Lattice gas on the spinel cation lattice, with a hard core, V₂, V₃, V₄, ε_A and ε_B

The infinite spinel cation lattice has sites (1,1,−3), (3,−1,−1) of type A and (0,0,0), (2,2,0), (2,0,2), (0,2,2) of type B, repeated with periods (4,4,0), (4,0,4) and (0,4,4), with metric R² = x² + y² + z². Each site has an occupation n = 0 or 1, and H = Σ V nᵢnⱼ, counting each pair once, with couplings labelled by symmetry class. No two particles may form a pair of class 1. A particle also costs ε_A on type A and ε_B on type B.

class | R² | example | pairs per site
1 | 8 | (0,0,0) to (2,2,0), B–B | 2
2 | 11 | (−3,1,1) to (0,0,0), A–B | 4
3 | 12 | (−1,3,−1) to (−3,1,1), A–A | 2/3
4 | 24 | (0,0,0) to (4,−2,2), B–B | 4

Bound the least energy per site E₀ at each density θ from 0 to close packing, for (V₂, V₃, V₄, ε_A, ε_B) = (8, 2, 1, 0, 6), (3, −1, 1, 3, 0), (20, −11, 13, 0, 19), (5, 2, 2, 0, 0), (10, 5, 4, 0, 4) and (20, −5, −5, 6, 0).

With spatial averages θ = ⟨n⟩ and P = ⟨nᵢnⱼ⟩, the energy per site is E = 4V₂P₂ + (2/3)V₃P₃ + 4V₄P₄ + (1/3)ε_A θ_A + (2/3)ε_B θ_B. An inequality that holds in every state of a small cluster can be averaged over all the cluster's symmetry images. That makes it a linear constraint on these moments in any configuration, periodic or not. Below, a, b, c, … are the values on a cluster's sites, in order, and brackets give the classes of their pairs. Coexisting domains of two structures attain the chord between their points (θ, E). Kanamori's method proves a chord to be E₀ by writing E minus the chord as a sum of nonnegative terms. Overall θ = (θ_A + 2θ_B)/3.

For (8, 2, 1, 0, 6), E = 4θ_B + 32P₂ + (4/3)P₃ + 4P₄. A search of periodic cells suggests these structures, with moments (θ_A, θ_B, P₂, P₃, P₄):
I: the empty lattice; (0, 0, 0, 0, 0); θ = 0, E = 0
II: particles only where x ≡ 3 mod 4 (6-site cell, space group F-43m); (1/2, 0, 0, 0, 0); θ = 1/6, E = 0
III: particles on type A and vacancies on type B; (1, 0, 0, 1, 0); θ = 1/3, E = 4/3
IV: particles only where x + y − z ≡ 3, 4, 5 mod 8 (6-site cell, space group R-3m); (1, 1/4, 1/4, 1, 0); θ = 1/2, E = 31/3

Chord I–II is exact, as E = 4θ_B + 32P₂ + (4/3)P₃ + 4P₄ ≥ 0.
On the triangle a (−1,3,−1), b (0,0,0), c (−3,1,1) [types ABA; ab, bc in class 2; ac in 3], the integer N = a+b+c has ⟨N⟩ = 2θ_A + θ_B and ⟨N²⟩ = 2θ_A + θ_B + 4P₂ + 2P₃, so (N−1)(N−2) ≥ 0 gives L₁ = 1 − 2θ_A − θ_B + 2P₂ + P₃ ≥ 0.
Chord II–III is exact, as E − (8θ − 4/3) = (4/3)L₁ + (88/3)P₂ + 4P₄ ≥ 0.
On (−1,3,−1), (−3,1,1) [types AA; in class 3], L₂ = ⟨(1−a)(1−b)⟩ = 1 − 2θ_A + P₃ ≥ 0.
On the tetrahedron a (3,−1,−1), b (0,0,0), c (2,2,0), d (2,0,2) [types ABBB; bc, bd, cd excluded; ab, ac, ad in 2], N = a+b+c+d has ⟨N⟩ = θ_A + 3θ_B and ⟨N²⟩ = θ_A + 3θ_B + 6P₂, so (N−1)(N−2) ≥ 0 gives L₃ = 1 − θ_A − 3θ_B + 3P₂ ≥ 0.
Chord III–IV is exact, as E − (54θ − 50/3) = (4/3)L₂ + (32/3)L₃ + (14/3)(1 − θ_A) + 4P₄ ≥ 0.
On the regular tetrahedron a (0,0,0), b (2,2,0), c (2,0,2), d (0,2,2) [types BBBB; all pairs excluded], only one particle fits, so L₄ = 1 − 4θ_B ≥ 0.
Also 1/2 − θ = (1/6)L₄ + (1/3)(1 − θ_A), so IV is close-packed.

So at chemical potential μ the ground state has θ = 1/6 for 0 < μ < 8 and θ = 1/3 for 8 < μ < 54. A linear program at fixed θ also bounds E₀, starting from the range that the one-site moments leave each term alone (Fréchet's inequalities). The table gives its bound at the θ of II, III and IV as larger clusters are admitted, and the worst gap there, relative to |E| = 31/3 of IV.

θ | 1/6 | 1/3 | 1/2 | gap
each term alone (Fréchet) | 0 | 1 | 2 | 81%
plus L on ≤ 3 sites | 0 | 4/3 | 8/3 | 74%
plus L on ≤ 4 sites | 0 | 4/3 | 31/3 | 0

For (3, −1, 1, 3, 0), E = θ_A + 12P₂ − (2/3)P₃ + 4P₄. The candidates are:
I: θ = 0, E = 0
V: particles only where x − y + z ≡ 4 mod 8 (6-site cell, space group R-3m); (0, 1/4, 0, 0, 0); θ = 1/6, E = 0
III: θ = 1/3, E = 1/3
IV: θ = 1/2, E = 10/3

On the sites of L₂, L₅ = ⟨a(1−b)⟩ = θ_A − P₃ ≥ 0.
Chord I–V is exact, as E = (2/3)L₅ + (1/3)θ_A + 12P₂ + 4P₄ ≥ 0.
On a (0,−2,−2), b (3,−1,−1), c (0,0,0), d (2,2,0), e (2,0,2) [types BABBB; ac, cd, ce, de excluded; ab, bc, bd, be in 2; ad, ae in 4], N = a+b+c+d+e has ⟨N⟩ = θ_A + 4θ_B and ⟨N²⟩ = θ_A + 4θ_B + 8P₂ + 4P₄, so (N−1)(N−2) ≥ 0 gives L₆ = 1 − θ_A − 4θ_B + 4P₂ + 2P₄ ≥ 0.
Chord V–III is exact, as E − (2θ − 1/3) = (2/3)L₅ + (1/3)L₆ + (32/3)P₂ + (10/3)P₄ ≥ 0.
Chord III–IV is exact, as E − (18θ − 17/3) = 4L₃ + (1 − θ_A) + (2/3)(1 − P₃) + 4P₄ ≥ 0.
So θ = 1/6 for 0 < μ < 2 and θ = 1/3 for 2 < μ < 18.

For (20, −11, 13, 0, 19), E = (38/3)θ_B + 80P₂ − (22/3)P₃ + 52P₄. The candidates are:
I: θ = 0, E = 0
III: θ = 1/3, E = −22/3
IV: θ = 1/2, E = 95/6

Chord I–III is exact, as E + 22θ = (22/3)L₅ + (82/3)θ_B + 80P₂ + 52P₄ ≥ 0.
Chord III–IV is exact, as E − (139θ − 161/3) = (80/3)L₃ + (59/3)(1 − θ_A) + (22/3)(1 − P₃) + 52P₄ ≥ 0.
So θ = 1/3 for −22 < μ < 139.

For (5, 2, 2, 0, 0), E = 20P₂ + (4/3)P₃ + 8P₄. The candidates are:
I: θ = 0, E = 0
V: θ = 1/6, E = 0
VI: particles only where x + y − z ≡ 3, 5, 12 mod 16 (12-site cell, space group R-3m); (1/2, 1/8, 0, 3/8, 0); θ = 1/4, E = 1/2
III: θ = 1/3, E = 4/3
IV: θ = 1/2, E = 19/3

Chord I–V is exact, as E = 20P₂ + (4/3)P₃ + 8P₄ ≥ 0.
On a (−2,−2,0), b (0,0,0), c (−3,1,1), d (0,2,2), e (−1,−1,3) [types BBABA; ab, bd excluded; ac, ae, bc, be, cd, de in 2; ce in 3; ad in 4], N = a+b+c+d+e has ⟨N⟩ = 2θ_A + 3θ_B and ⟨N²⟩ = 2θ_A + 3θ_B + 12P₂ + 2P₃ + 2P₄, so (N−1)(N−2) ≥ 0 gives L₇ = 1 − 2θ_A − 3θ_B + 6P₂ + P₃ + P₄ ≥ 0.
On a (−2,0,−2), b (−1,3,−1), c (−2,−2,0), d (0,0,0), e (2,2,0), f (−3,1,1), g (2,0,2), k (0,2,2), l (−1,−1,3) [types BABBBABBA], add these lines, whose means follow the arrows:
  −(b + f + l) → −3θ_A
  −(a + c + e + g) − 2(d + k) → −8θ_B
  ab + af + bd + be + bk + cf + cl + df + dl + fk + gl + kl → 12P₂
  bf + fl → 2P₃
  ae + ak + cg + ck → 4P₄
Over 104 allowed states the least sum is −2, so L₈ = 2 − 3θ_A − 8θ_B + 12P₂ + 2P₃ + 4P₄ ≥ 0.
Chord V–VI is not proved: E − (6θ − 8/7) = (4/7)L₇ + (2/7)L₈ + (92/7)P₂ + (4/21)P₃ + (44/7)P₄ ≥ 0 falls 1/7 short, at moments (2/7, 1/7, 0, 0, 0) for which no structure was found.
Chord VI–III is exact, as E − (10θ − 2) = (2/3)L₆ + (4/3)L₇ + (28/3)P₂ + (16/3)P₄ ≥ 0.
Chord III–IV is exact, as E − (30θ − 26/3) = (4/3)L₂ + (20/3)L₃ + (2/3)(1 − θ_A) + 8P₄ ≥ 0.
So θ = 1/3 for 10 < μ < 30. This leaves out the structures next to an unproved chord.

For (10, 5, 4, 0, 4), E = (8/3)θ_B + 40P₂ + (10/3)P₃ + 16P₄. The candidates are:
I: θ = 0, E = 0
II: θ = 1/6, E = 0
VI: θ = 1/4, E = 19/12
III: θ = 1/3, E = 10/3
IV: θ = 1/2, E = 14

Chord I–II is exact, as E = (8/3)θ_B + 40P₂ + (10/3)P₃ + 16P₄ ≥ 0.
Chord II–VI is not proved: E − (19θ − 68/21) = (62/21)L₇ + (1/7)L₈ + (144/7)P₂ + (2/21)P₃ + (262/21)P₄ ≥ 0 falls 1/14 short, at moments (2/7, 1/7, 0, 0, 0) for which no structure was found.
Chord VI–III is exact, as E − (21θ − 11/3) = (1/3)L₆ + (10/3)L₇ + (56/3)P₂ + 12P₄ ≥ 0.
Chord III–IV is exact, as E − (64θ − 18) = (10/3)L₂ + (40/3)L₃ + (4/3)(1 − θ_A) + 16P₄ ≥ 0.
So θ = 1/3 for 21 < μ < 64. This leaves out the structures next to an unproved chord.

For (20, −5, −5, 6, 0), E = 2θ_A + 80P₂ − (10/3)P₃ − 20P₄. The candidates are:
I: θ = 0, E = 0
VII: particles only at (4,2,−2), (0,0,0), (−2,4,2), (2,−2,4), with periods (8,0,0), (0,8,0), (0,0,8) (24-site cell, space group P4₃32); (0, 1/4, 0, 0, 1/8); θ = 1/6, E = −5/2
III: θ = 1/3, E = −4/3
VIII: particles only at (4,2,−2), (3,−1,−1), (−1,3,−1), (0,0,0), (5,1,1), (1,5,1), (−2,4,2), (−1,−1,3), (3,3,3), (2,−2,4), (1,1,5), (5,5,5), with periods (8,0,0), (0,8,0), (0,0,8) (24-site cell, space group P4₃32); (1, 1/4, 1/4, 1, 1/8); θ = 1/2, E = 97/6

On (0,0,0), (2,2,0), (4,−2,2) [types BBB; ab excluded; ac, bc in 4], (a+b−c)(a+b−c−1) ≥ 0 gives L₉ = θ_B − 2P₄ ≥ 0.
Chord I–VII is exact, as E + 15θ = (10/3)L₅ + 10L₉ + (11/3)θ_A + 80P₂ ≥ 0.
On a (2,−2,−4), b (4,0,−4), c (1,1,−3), d (2,−4,−2), e (0,−2,−2), f (6,0,−2), g (4,2,−2), k (3,−1,−1), l (4,−4,0), m (6,−2,0), o (0,0,0), p (2,2,0), r (1,−3,1), s (5,1,1), t (4,−2,2), u (2,0,2), v (0,2,2) [types BBABBBBABBBBAABBB], add:
  −(c + r + s) → −3θ_A
  2(a + b + d + f + l + m) − 7(o + p + u) − 9v → −18θ_B
  5(co + cp + or + ps + ru + su) + 2(ac + bc + ce + cg + dr + er + fs + gs + lr + ms + rt + st) + ak + bk + dk + fk + kl + km → 60P₂
  −2(ck + kr + ks) → −6P₃
  −2(af + al + ao + bd + bm + bp + dm + do + ep + eu + fl + fp + go + gu + lu + mu + ot + pt) → −36P₄
  3(cv + rv + sv) + cu + os + pr − 2(ar + bs + cd + cf + ls + mr) → 0, in a further class 5, with R² = 27
  2(eg + et + gt) − 2(am + bl + df) → 0, in a further class 6′, with R² = 32
Over 3,440 allowed states the least sum is −9, so L₁₀ = 3 − θ_A − 6θ_B + 20P₂ − 2P₃ − 12P₄ ≥ 0.
Chord VII–III is exact, as E − (7θ − 11/3) = (8/9)L₅ + (8/3)L₉ + (11/9)L₁₀ + (500/9)P₂ ≥ 0.
Chord III–VIII is exact, as E − (105θ − 109/3) = (80/3)L₃ + 10L₉ + (19/3)(1 − θ_A) + (10/3)(1 − P₃) ≥ 0.
So θ = 1/6 for −15 < μ < 7 and θ = 1/3 for 7 < μ < 105. At θ = 1/2 the linear program's bound, with Fréchet's inequalities always kept, drops from 97/6 to 41/3 without L₉. No other single L matters there.

The searches whose results were kept took 0.5 s, with candidate clusters and inequalities already listed.